Slowest relaxation of a stirred mixture of 4 species

N particles react by
2A ⇌ C + D, k = 4 forward, 1 back
A + C ⇌ 2B, k = 3 forward, 6 back
A + C ⇌ 2C, k = 6 forward, 3 back
A + D ⇌ 2D, k = 2 forward, 1 back
B + D ⇌ 2C, k = 6 forward, 3 back
B + D ⇌ C + D, k = 6 forward, 3 back
C + D ⇌ 2D, k = 1 forward, 1 back
at rates k·nn′/N, or k·n(n − 1)/N for like reactants. Bound the master equation's least nonzero decay rate Δ, over all compositions, as N → ∞.

All bounds are rounded outwards (lower ones down, upper ones up). The percentage width comes from the printed bounds.

Write dp/dt = −Hp/N. Detailed balance holds at A:B:C:D = 1:1:2:2, so H is similar to a sum of positive terms hᵢⱼ, one for each pair of particles. Two particles: H = [[8,0,0,0,0,0,−1,0], [0,9,0,−12,0,−6,0,0], [0,0,2,0,0,0,0,−2], [0,−3,0,12,0,0,0,0], [0,0,0,0,12,−6,−3,0], [0,−6,0,0,−6,12,0,0], [−8,0,0,0,−6,0,5,−2], [0,0,−2,0,0,0,−1,4]] on AA,AC,AD,BB,BD,CC,CD,DD; and H = 0 on any other pair. So a pair term has norm at most 21.043.

Upper bounds. The fractions obey a′ = −8a² − 9ac − 2ad + 6b² + 3c² + 2cd + d², b′ = 6ac − 12b² − 12bd + 3c² + 3cd, c′ = 4a² + 3ac + 6b² + 18bd − 9c² − 5cd + d², d′ = 4a² + 2ad − 6bd + 3c² − 2d². Near an equilibrium, linear observables are eigenfunctions up to an error of order 1/√N, so each nonzero eigenvalue x of the linearized dynamics is at least Δ. Its matrix is minus the Jacobian. For example, by composition A:B:C:D,
1:1:2:2 has [[38,−12,−7,−6], [−12,48,−24,6], [−14,−48,43,−12], [−12,12,−12,12]]/6, x(6x³ − 141x² + 898x − 1308) = 0, so Δ ≤ 2.071.

Lower bounds. H² sums products of pair terms that coincide (≥ 0), share one particle (T) or are disjoint (R ≥ 0). If T + tR ≥ κH for n particles and some fixed t, averaging over the n-subsets of N particles gives T + tR(n − 3)/(N − 3) ≥ κH(N − 2)/(n − 2). For large N the left side is at most H², so Δ ≥ κ/(n − 2).

Lower bounds on Δ as n grows. Knabe's version uses only the n-particle gap ε and the pair term's norm, and the other columns are κ/(n − 2):
n | largest matrix | gap ε of H ≥ | Knabe (ε − 21.043)/(n − 2) | t = 0 | t = 1 | t = 100 | seconds
3 | 20 | 1.661 | none | fails (≈ −7.0) | fails (≈ −7.0) | fails (≈ −7.0) | 0.02
4 | 35 | 4.67 | none | fails (≈ −3.2) | fails (≈ −2.2) | 0.339 | 0.03
5 | 56 | 6.867 | none | fails (≈ −1.7) | fails (≈ −0.73) | 1.95 | 0.04
7 | 120 | 11.1 | none | fails (≈ −0.46) | 0.391 | 2.022 | 0.08
10 | 286 | 17.38 | none | 0.334 | 1.02 | 2.044 | 0.4

So 2.044 ≤ Δ ≤ 2.071, a width of 1.3% of the upper bound. A worst state (uncertified) at n = 10, t = 100 has mean composition 15:18:31:36%, against 17:17:33:33% for the best equilibrium above.